Moment hierarchy for the spin-1 Heisenberg model on the bilayer honeycomb lattice, J = (1, 0.6)

Spins 1 sit on the infinite bilayer honeycomb lattice. Its 2D cell has four sites (A1 to A4), and A2(−1,0) is A2 shifted by (−1,0) cells. Each cell's eight bonds form two symmetry classes:
class 1, J₁ = 1: A1–A2, A1–A2(−1,0), A1–A2(0,−1), A3–A4, A3–A4(1,0), A3–A4(0,1) (in a layer, making separate nets)
class 2, J₂ = 0.6: A1–A4, A2–A3 (rungs, making dimers)
H = Σ J Sᵢ·Sⱼ counts each bond once, with ħ = 1. Bound the ground-state energy per site, e.

Bounds and proved ranges are rounded outwards (lower ends down, upper ends up), and a tiny safety margin can shift even round values. Gaps and percentages come from the printed numbers.

Let c₁, c₂ be the means of ⟨S·S⟩ over each class. Then e = 1.5 c₁ + 0.3 c₂. Squares give a first bound. Their four-spin terms cancel by S×S = iS, and an unbonded pair is given its extreme S·S.
Let S be A1's spin, and L₁ the sum over A2, A2(−1,0), A2(0,−1) and L₂ the spin of A4. For U = −4.51 S − L₁ − 0.57 L₂ + iS×(L₁ + 0.57 L₂) and V = 4.51 + S·(L₁ + 0.57 L₂),
  0 ≤ U†·U + V² = 61.0203 + 24.06 S·L₁ + 14.4495 S·L₂ + 3L₁² + 3.42 L₁·L₂ + 0.9747 L₂².
On average S·L₁ = 3c₁, S·L₂ = c₂, L₁² ≤ 12, L₁·L₂ ≤ 3 and L₂² = 2, so 72.18 c₁ + 14.4495 c₂ ≥ −109.2297.
Multiplying by 0.02078 gives e ≥ −2.2698 + R, with the remainder R = 0.0001 c₁ − 0.00027 c₂ (rounded away from zero). Since c₁ ≥ −2 and c₂ ≤ 1, R ≥ −0.00047. So e ≥ −2.2703.

Any state bounds e from above. These repeat a unit along the given cell vectors, perhaps with commuting or disjoint gates on top, so that interval arithmetic can evaluate them on the infinite lattice.
optimized unit | repeated by | e ≤
four unentangled spins | (1,0) (0,1) | −1.8 + 10⁻⁶
four spins with 8 commuting gates exp(−iθSᶻSᶻ), one a bond, in local axes | (1,0) (0,1) | −2.0488
two 10-site clusters | (2,−3) (1,1) | −1.9817
two 8-site clusters joined by four 3-site and two 2-site gates | (2,−2) (1,1) | −2.0590

The matrix ⟨P†Q⟩ over any list of operators is positive semidefinite in every state. A ground state averaged over symmetries keeps its energy, so entries can be equated under translations and 24 point operations, and many vanish or coincide by spin symmetries and time reversal. Optimizing over the remaining entries, or moments, is a semidefinite program, whose dual certificate is verified in interval arithmetic. The list is centred on A1, with 1 included, and reach is the sum of an operator's sites' distances from the centre, in bonds. For example, with A1, A2, A4 as sites 0 to 2, the matrix's real part, summed over components, includes
P \ Q | S₀ | S₁ | S₂ | iS₀×S₁ | iS₀×S₂
S₀ | 2 | c₁ | c₂ | −c₁ | −c₂
S₁ | c₁ | 2 | ⟨S₁·S₂⟩ | c₁ | 0
S₂ | c₂ | ⟨S₁·S₂⟩ | 2 | 0 | c₂
iS₀×S₁ | −c₁ | c₁ | 0 | 4 − c₁ − ⟨(S₀·S₁)²⟩ | 2⟨S₁·S₂⟩ − Re⟨(S₀·S₁)(S₀·S₂)⟩
iS₀×S₂ | −c₂ | 0 | c₂ | 2⟨S₁·S₂⟩ − Re⟨(S₀·S₁)(S₀·S₂)⟩ | 4 − c₂ − ⟨(S₀·S₂)²⟩

rung | operators added (how many) | moments | e ≥ | relative gap to −2.0590 | uncertified c₁, c₂ | seconds
1 | Sᵢ to reach 1 (5) | 4 | −3.6001 | 75% | −2.00, −2.00 | <0.1
2 | Sᵢ to reach 6 (110) | 69 | −3.6001 | 75% | −2.00, −2.00 | 0.1
3 | Sᵢ·Sⱼ on bonds to reach 9 (124) | 195 | −3.6001 | 75% | −2.00, −2.00 | 0.2
4 | Sᵢ×Sⱼ on bonds to reach 7 (76) | 342 | −2.1700 | 5.4% | −1.23, −1.09 | 0.9
5 | rank-2 SᵢSⱼ on bonds to reach 9 (124) | 436 | −2.1700 | 5.4% | −1.23, −1.09 | 2
6 | products of spins two steps apart to reach 2 (45) | 834 | −2.1378 | 3.8% | −1.21, −1.06 | 2
7 | three-spin products to reach 4 (84) | 1375 | −2.1232 | 3.1% | −1.20, −1.06 | 4
8 | Sᵢ·Sⱼ on bonds to reach 15 (340); Sᵢ×Sⱼ on bonds to reach 13 (256); rank-2 SᵢSⱼ on bonds to reach 15 (340); products of spins two steps apart to reach 4 (162); three-spin products to reach 5 (132) | 3423 | −2.1178 | 2.9% | −1.20, −1.06 | 71
Rank 2 is the symmetric traceless part of the tensor product, and pairs two steps apart get all three products. Three-spin products live on connected triples, as Sᵢ(Sⱼ·Sₖ) and Sᵢ·(Sⱼ×Sₖ). The levels of a two-arm star require c₁ + c₂ ≥ −3, but rungs 1, 2 and 3 have −4.00, −4.00 and −4.00. Rung 4 has −2.32.

Starting from rung 7's −2.1232, each group of operators is either dropped or extended by one shell, and the extensions' gains were used to choose rung 8:
operators | e ≥ if dropped | next reach (how many) | moments | e ≥ if extended
Sᵢ | −2.1833 | 7 (149) | 1536 | −2.1225
Sᵢ·Sⱼ on bonds | −2.1303 | 11 (184) | 1485 | −2.1232
Sᵢ×Sⱼ on bonds | −2.1721 | 9 (124) | 1375 | −2.1214
rank-2 SᵢSⱼ on bonds | −2.1232 | 11 (184) | 1703 | −2.1232
products of spins two steps apart | −2.1313 | 4 (162) | 1766 | −2.1216
three-spin products | −2.1378 | 5 (132) | 1779 | −2.1227
Dropping Sᵢ costs most, 0.0601 or 94% of that rung's gap. Of the extensions that were run, that of Sᵢ×Sⱼ on bonds gains most, 0.0018 or 2.8% of that rung's gap.

Rung 8 raises the −2.2703 worked out above to −2.1178, with a separate certificate that isn't printed. So −2.1178 ≤ e ≤ −2.0590, which is 0.2590 to 0.3178 below the unentangled state's −1.8. Quantum Monte Carlo on 896 sites at temperature 1/20 gives an uncertified −2.0962 ± 0.0004, 37% of the way from the lower bound to the upper. Minimizing and maximizing a mean under rung 7 and e ≤ −2.0590 bounds it too.
symmetry-averaged mean | rung 8, uncertified | best trial state | proved range
c₁ | −1.200 | −1.195 | −1.240 to −1.101
c₂ | −1.060 | −0.888 | −1.356 to −0.664
S·S on A1–A3 (2 steps) | 0.882 | not run | 0.593 to 0.981
S·S on A1–A1(1,0) (2 steps) | 0.863 | not run | 0.660 to 0.973
S·S on A1–A2(1,−1) (3 steps) | −0.839 | not run | −1.076 to −0.509
S·S on A1–A4(1,0) (3 steps) | −0.837 | not run | −1.024 to −0.506
S·S on A1–A3(1,−1) (4 steps) | 0.817 | not run | not run

At other values of the spin S, rung 7 and a state with commuting gates, its repeating unit and angles chosen afresh for each row, give these bounds, beside the rung's uncertified means, all divided by S²:
S | e/S² ≥ | e/S² ≤ | relative gap | c₁ | c₂ | S·S on A1–A3
1/2 | −2.4952 | −2.3282 | 7.2% | −1.44 | −1.10 | 0.78
3/2 | −2.0084 | −1.9624 | 2.3% | −1.13 | −1.04 | 0.92
2 | −1.9536 | −1.9205 | 1.7% | −1.10 | −1.03 | 0.94
5/2 | −1.9216 | −1.8958 | 1.4% | −1.08 | −1.03 | 0.95
3 | −1.9006 | −1.8795 | 1.1% | −1.06 | −1.02 | 0.96